Quenched free energy of a disordered three-state Potts ladder

Each site of an infinite two-leg ladder has one of three colours. A step adds a rung, with weight u if its colours agree or v if not, times x for each leg along which the colour repeats. Steps are independently of type A with (x, v) = (6, 3), B with (x, v) = (1, 1) or C with (x, v) = (4, 2), equally likely, and u = 1 throughout. Bound γ = lim ⟨ln Z⟩/N = −βf per step.

Bounds are rounded outwards (lower ones down, upper ones up), as are the least and greatest ratios below. Gaps come from the printed numbers.

The state is the last rung, alike or unlike. From the old state (row) to the new (column), the transfer matrices are A = [38 78; 13 153], B = [3 6; 3 6] and C = [18 36; 9 54].

By Jensen, averaging Z itself bounds γ from above: (1/3)A + (1/3)B + (1/3)C = [59 120; 25 213]/3 has the characteristic polynomial 3λ² − 272λ + 3189 and top eigenvalue (136 + √8929)/3 ≈ 76.8311, so γ ≤ 4.3417. Multiplying each type's matrix by some c > 0 only adds ⟨ln c⟩ to γ, but can improve this annealed bound (Morita). Annealing shifts the types' frequencies to 0.698, 0.037 and 0.265, and c = (1, 16, 2) counters that. It gives [122 246; 79 357]/3, with eigenvalue (479 + √132961)/6 ≈ 140.6064, and subtracting (1/3) ln 16 + (1/3) ln 2 leaves γ ≤ 3.7908. Such weights on runs of 2 and 3 steps give 3.7853603 and 3.7853583. From below, ln Z is convex in the entries' logarithms, so each entry may be replaced by its geometric mean: [12.707 25.636; 7.0540 36.735] has eigenvalue 42.7535, and γ ≥ 3.7554.

End the product of matrices with the column e = (1, 1), which doesn't change γ. A step M after the k steps W multiplies Z by a weighted mean of the ratios of WMe's components to We's, whatever came earlier. So the mean logarithms of the least and greatest ratio bound γ.
k = 0: Ae = (116, 166): 116 to 166; Be = (9, 9): 9; Ce = (54, 63): 54 to 63. So (1/3) ln 116 + (1/3) ln 9 + (1/3) ln 54 ≤ γ ≤ (1/3) ln 166 + (1/3) ln 9 + (1/3) ln 63, or 3.646 ≤ γ ≤ 3.818.
k = 1: AAe = (17356, 26906): 4339/29 to 162.085; ABe = (1044, 1494): 9; ACe = (6966, 10341): 3483/58 to 62.296; BAe = (1344, 1344): 448/3; BBe = (81, 81): 9; BCe = (540, 540): 60; CAe = (8064, 10008): 448/3 to 1112/7; CBe = (486, 567): 9; CCe = (3240, 3888): 60 to 432/7. The unrounded ratios give 3.766 ≤ γ ≤ 3.790.
k = 2: AAAe = (2758196, 4342246): 158.918 to 161.386; AABe = (156204, 242154): 9; AACe = (1071306, 1672731): 61.725 to 62.170; ABAe = (155904, 223104): 448/3; ABBe = (9396, 13446): 9; ABCe = (62640, 89640): 60; ACAe = (1087056, 1636056): 156.051 to 158.211; ACBe = (62694, 93069): 9; ACCe = (426384, 636984): 2632/43 to 61.598; BAAe = (213504, 213504): 1112/7; BABe = (12096, 12096): 9; BACe = (82944, 82944): 432/7; BBAe = (12096, 12096): 448/3; BBBe = (729, 729): 9; BBCe = (4860, 4860): 60; BCAe = (84240, 84240): 156; BCBe = (4860, 4860): 9; BCCe = (33048, 33048): 306/5; CAAe = (1281024, 1609128): 1112/7 to 160.785; CABe = (72576, 90072): 9; CACe = (497664, 621108): 432/7 to 62.062; CBAe = (72576, 84672): 448/3; CBBe = (4374, 5103): 9; CBCe = (29160, 34020): 60; CCAe = (505440, 613008): 156 to 473/3; CCBe = (29160, 34992): 9; CCCe = (198288, 239112): 306/5 to 123/2. The unrounded ratios give 3.7830 ≤ γ ≤ 3.7859.

Gaps are relative to the plain annealed bound's excess over the last row's midpoint, 0.556.
k | sequences | γ ≥ | γ ≤ | gap | time
2 | 27 | 3.7830 | 3.7859 | 0.52% | <0.01 s
3 | 81 | 3.78507 | 3.78542 | 0.063% | <0.01 s
4 | 243 | 3.785324 | 3.785365 | 0.0074% | <0.01 s
5 | 729 | 3.7853541 | 3.7853591 | 0.00090% | <0.01 s
6 | 2,187 | 3.78535774 | 3.78535833 | 0.00011% | <0.01 s

The periodic chain ABC = [12528 50112; 17928 71712] grows at 3.7805 per step, below γ. Long pure stretches, with eigenvalues (191 + √17281)/2, 9 and 36 + 18√2, give 3.7995, above γ.